Euler–Rayleigh sums for a confined well in three dimensions

(a) A particle in three dimensions is kept in r < 1, with ψ = 0 at r = 1. It has H = p² − λv, with ħ = 1 and v = 1/r + 1. Enclose the coupling λ₁ above which it has a negative level with angular momentum ℓ = 1. Also bound the next such coupling λ₂ with the same symmetry.
(b) As in (a), with ℓ = 3.

Bounds are rounded outwards (lower ones down, upper ones up). Gaps and percentages come from the rounded numbers as printed.

(a) Writing ψ = rYf(r), with Y a spherical harmonic, makes f a radial function in 5 dimensions, with ∇²f = f″ + 4f′/r and weight r⁴. The wall sets f(1) = 0. The regular solution of −∇²f = λvf is Σ(−λ)ᵏfₖ, with f₀ = 1, and each rⁿ in vfₖ puts rⁿ⁺²/((n + 2)(n + 5)) into fₖ₊₁. With cₖ = fₖ(1), Σ(−λ)ᵏcₖ is entire of order ½ and equals Π(1 − λ/λⱼ). Newton's identities give sₖ = Σλⱼ⁻ᵏ, and sₖ^(−1/k) < λ₁ < sₖ₋₁/sₖ.

Order 1:
  f₁ = r/4 + r²/10
  c₁ = 1/4 + 1/10 = 7/20
  s₁ = c₁ = 7/20
so λ₁ ≥ 2.85.

Order 2:
  f₂ = r²/40 + 7r³/360 + r⁴/280
  c₂ = 1/40 + 7/360 + 1/280 = 121/2520
  s₂ = c₁s₁ − 2c₂ = 49/400 − 121/1260 = 667/25200
so λ₁ ≥ 6.14 and λ₁ ≤ 13.23.

Order 3:
  f₃ = r³/720 + r⁴/630 + 29r⁵/50400 + r⁶/15120
  c₃ = 1/720 + 1/630 + 29/50400 + 1/15120 = 547/151200
  s₃ = c₁s₂ − c₂s₁ + 3c₃ = 667/72000 − 121/7200 + 547/50400 = 1669/504000
so λ₁ ≥ 6.7 and λ₁ ≤ 8.

So 6.70 ≤ λ₁ ≤ 8.00, a gap of 19% of λ₁ itself. Numerically (uncertified) λ₁ ≈ 6.883. On the same scale the lower bounds 2.85, 6.14 and 6.70 miss it by 59%, 11% and 2.7%, and the upper bounds 13.23 and 8.00 by 92% and 16%.

Removing the first term from s₂, which works best, gives λ₂ ≥ (667/25200 − 1/8²)^(−1/2) ≥ 9.6, against about 17.2 (uncertified).

(b) Writing ψ = r³Yf(r), with Y a spherical harmonic, makes f a radial function in 9 dimensions, with ∇²f = f″ + 8f′/r and weight r⁸. The regular solution of −∇²f = λvf is Σ(−λ)ᵏfₖ, with f₀ = 1, and each rⁿ in vfₖ puts rⁿ⁺²/((n + 2)(n + 9)) into fₖ₊₁.

Order 1:
  f₁ = r/8 + r²/18
  c₁ = 1/8 + 1/18 = 13/72
  s₁ = c₁ = 13/72
so λ₁ ≥ 5.5.

Order 2:
  f₂ = r²/144 + 13r³/2160 + r⁴/792
  c₂ = 1/144 + 13/2160 + 1/792 = 169/11880
  s₂ = c₁s₁ − 2c₂ = 169/5184 − 169/5940 = 1183/285120
so λ₁ ≥ 15.5 and λ₁ ≤ 43.6.

Order 3:
  f₃ = r³/4320 + 7r⁴/23760 + 173r⁵/1425600 + r⁶/61776
  c₃ = 1/4320 + 7/23760 + 173/1425600 + 1/61776 = 12299/18532800
  s₃ = c₁s₂ − c₂s₁ + 3c₃ = 15379/20528640 − 2197/855360 + 12299/6177600 = 20809/121305600
so λ₁ ≥ 17.9 and λ₁ ≤ 24.2.

So 17.9 ≤ λ₁ ≤ 24.2, a gap of 33% of λ₁ itself. Numerically (uncertified) λ₁ ≈ 19.10. On the same scale the lower bounds 5.5, 15.5 and 17.9 miss it by 71%, 19% and 6.3%, and the upper bounds 43.6 and 24.2 by 128% and 27%.

Removing the first term from s₃, which works best, gives λ₂ ≥ (20809/121305600 − 1/24.2³)^(−1/3) ≥ 21.4, against about 36.9 (uncertified).